Cutting a C₂₁H₁₅ cation with four hexagons into fragments: lower bounds in the Hubbard model

The neutral parent is C₂₁H₁₅, with the SMILES [CH2]C=C1C=CC(C=C)=C2C1=CC1=CC=CC3=CC=CC2=C31. Its 21 carbons, numbered in that order, have one π orbital each, and the 24 bonds are 1–2–…–8, 9–10–…–21, 3–10, 6–9, 9–20, 12–21 and 16–21. The Hamiltonian is H = −t Σ hᵢⱼ + U Σ nᵢ↑nᵢ↓, where hᵢⱼ = Σσ (c†ᵢσ cⱼσ + h.c.) hops along a bond. Here t = 1 and U = 4, so energies are in units of t.

We bound E₀, the lowest energy of this finite lattice model with 20 π electrons, using interacting pieces of at most six atoms.

Bounds are rounded outwards (lower ones down, upper ones up), unless marked “about”. Gaps and percentages come from the printed numbers.

From above, the best determinant found, with Sᶻ = 1, gives −11.904 and a matrix-product state of bond dimension 300 gives E₀ ≤ −14.841, with a hopping energy of −23.4. For a lower bound, put xᵢ = nᵢ − 1 and qᵢ = xᵢ²/2. Since Σxᵢ = −1, the on-site terms equal 4Σqᵢ − 2, and any multiple μ(Σxᵢ + 1) can be subtracted. If H is cut into pieces, E₀ is at least the sum of their lowest eigenvalues, each taken over all electron numbers N and spins S (Anderson's bound).

Start with the bonds. Each term is shared equally among those of the 24 pieces that contain it. Here μ = −1.8, which leaves a constant of −0.2. Like pieces share a row.

piece | how many | N, S | energy ≥
−h₁₂ + 4q₁ + 2q₂ + 1.8x₁ + 0.9x₂ | 2 | 2, 0 | −1.042
−h₂₃ + 2q₂ + (4/3)q₃ + 0.9x₂ + 0.6x₃ | 10 | 2, 0 | −1.343
−h₃,₁₀ + (4/3)(q₃ + q₁₀) + 0.6(x₃ + x₁₀) | 7 | 2, 0 | −1.442
−h₄₅ + 2(q₄ + q₅) + 0.9(x₄ + x₅) | 5 | 2, 0 | −1.237

So E₀ ≥ −0.2 − 2×1.042 − 10×1.343 − 7×1.442 − 5×1.237 = −31.993. The pieces' ground states disagree: ⟨q₂⟩ is 0.111 in {1, 2} but 0.156 in {2, 3} (the trial state has 0.103). Moving a little of a term to the piece where it contributes the higher energy raises the sum.

The next table tunes the shares, then adds a free-electron piece that spans the whole graph (its minimum is −Σ|one-electron levels|), and then lets overlapping pieces trade terms Sᵢ·Sⱼ, xᵢxⱼ and longer hops that cancel in the sum. Each entry has its own tuned μ. A piece that lies inside a larger one is dropped. A linking piece is a bond that those rings miss, with its neighbours if that makes at most six.

pieces | how many | atoms in each | equal | tuned | free piece | trades | gap/hopping energy | seconds
bonds | 24 | 2 | −31.77 | −31.54 | −23.89 | −23.89 | 39% | 1.9
stars (an atom and its neighbours) | 19 | 3–4 | −19.69 | −17.94 | −17.94 | −17.79 | 13% | 3.5
connected triples | 35 | 3 | −22.10 | −20.62 | −19.87 | −19.62 | 20% | 7.6
hexagons with linking pieces | 6 | 5–6 | −18.14 | −17.72 | −17.56 | −17.34 | 11% | 12
connected sets of four | 61 | 4 | −21.98 | −17.61 | −17.61 | −17.23 | 10% | 85
bonds with all their neighbours | 22 | 4–6 | −19.58 | −17.08 | −17.08 | −16.59 | 7.5% | 66

For the bonds with all their neighbours, the three steps remove 53%, 0% and 10% of the equal shares' gap. The connected sets of four end above the hexagons with linking pieces, although the latter have up to six atoms. Without the free piece, the tuned bonds do worse than simply dropping U, which gives about −28.49.

Here is a whole certificate on the hexagons with linking pieces, with the shares from the column “free piece” rounded. Here μ = −1.2, which leaves a constant of −0.8. A piece's slack is its mean in the trial state less its bound.

piece | copies | N, S | energy ≥ | slack
−(h₁₂ + h₂₃) − 0.4h₃₄ − 0.5h₃,₁₀ + 4(q₁ + q₂) + 2.8q₃ + 0.5q₄ + 0.8q₁₀ + 1.2(x₁ + x₂) + 0.7x₃ + 0.1x₄ + 0.2x₁₀ | 1 | 4, 0 | −1.904 | 0.260
−0.6(h₃₄ + h₅₆) − 0.4(h₃,₁₀ + h₆₉) − h₄₅ − 0.2h₉,₁₀ + 1.2(q₃ + q₆ + q₉) + 3.5(q₄ + q₅) + 1.1q₁₀ + 0.5(x₃ + x₆) + 1.1(x₄ + x₅) + 0.4x₉ + 0.3x₁₀ | 1 | 5, 1/2 | −2.220 | 0.398
−0.4(h₅₆ + h₆₉) − (h₆₇ + h₇₈) + 0.5q₅ + 2.8q₆ + 4(q₇ + q₈) + 0.8q₉ + 0.1x₅ + 0.7x₆ + 1.2(x₇ + x₈) + 0.2x₉ | 1 | 4, 0 | −1.802 | 0.226
−0.6(h₉,₁₀ + h₉,₂₀) − 0.9h₁₀,₁₁ − 0.8h₁₁,₁₂ − 0.4h₁₂,₂₁ − 0.3h₂₀,₂₁ + 2(q₉ + q₂₀) + 2.1q₁₀ + 4q₁₁ + 1.9q₁₂ + 1.2q₂₁ + 0.6x₉ + 0.7x₁₀ + 1.2x₁₁ + 0.5(x₁₂ + x₂₀) + 0.4x₂₁ | 1 | 6, 0 | −2.410 | 0.687
−0.9h₁₂,₁₃ − 0.4(h₁₂,₂₁ + h₁₆,₂₁) − (h₁₃,₁₄ + h₁₄,₁₅) − 0.8h₁₅,₁₆ + 2.1q₁₂ + 4(q₁₃ + q₁₄ + q₁₅) + 2q₁₆ + 1.5q₂₁ + 0.7x₁₂ + 1.2(x₁₃ + x₁₄ + x₁₅) + 0.6x₁₆ + 0.4x₂₁ | 1 | 5, 1/2 | −2.877 | 0.390
−0.8(h₁₆,₁₇ + h₁₉,₂₀) − 0.4(h₁₆,₂₁ + h₂₀,₂₁) − (h₁₇,₁₈ + h₁₈,₁₉) + 2(q₁₆ + q₂₀) + 4(q₁₇ + q₁₈ + q₁₉) + 1.3q₂₁ + 0.6x₁₆ + 1.2(x₁₇ + x₁₈ + x₁₉) + 0.7x₂₀ + 0.4x₂₁ | 1 | 5, 1/2 | −2.793 | 0.359
−0.1(h₃,₁₀ + h₁₀,₁₁ + h₁₂,₁₃) − 0.2(h₆₉ + h₉,₁₀ + h₁₁,₁₂ + h₁₂,₂₁ + h₁₅,₁₆ + h₁₆,₁₇ + h₁₆,₂₁ + h₁₉,₂₀) − 0.4h₉,₂₀ − 0.3h₂₀,₂₁ | 1 | free | −2.930 | 0.574

So E₀ ≥ −0.8 − 1.904 − 2.220 − 1.802 − 2.410 − 2.877 − 2.793 − 2.930 = −17.736. The slacks add up to 2.894, which is this certificate's gap up to rounding, and 24% of that lies in the piece on {9, 10, 11, 12, 20, 21}. The best entry in the table of all the cuts gives −16.59 ≤ E₀ ≤ −14.841.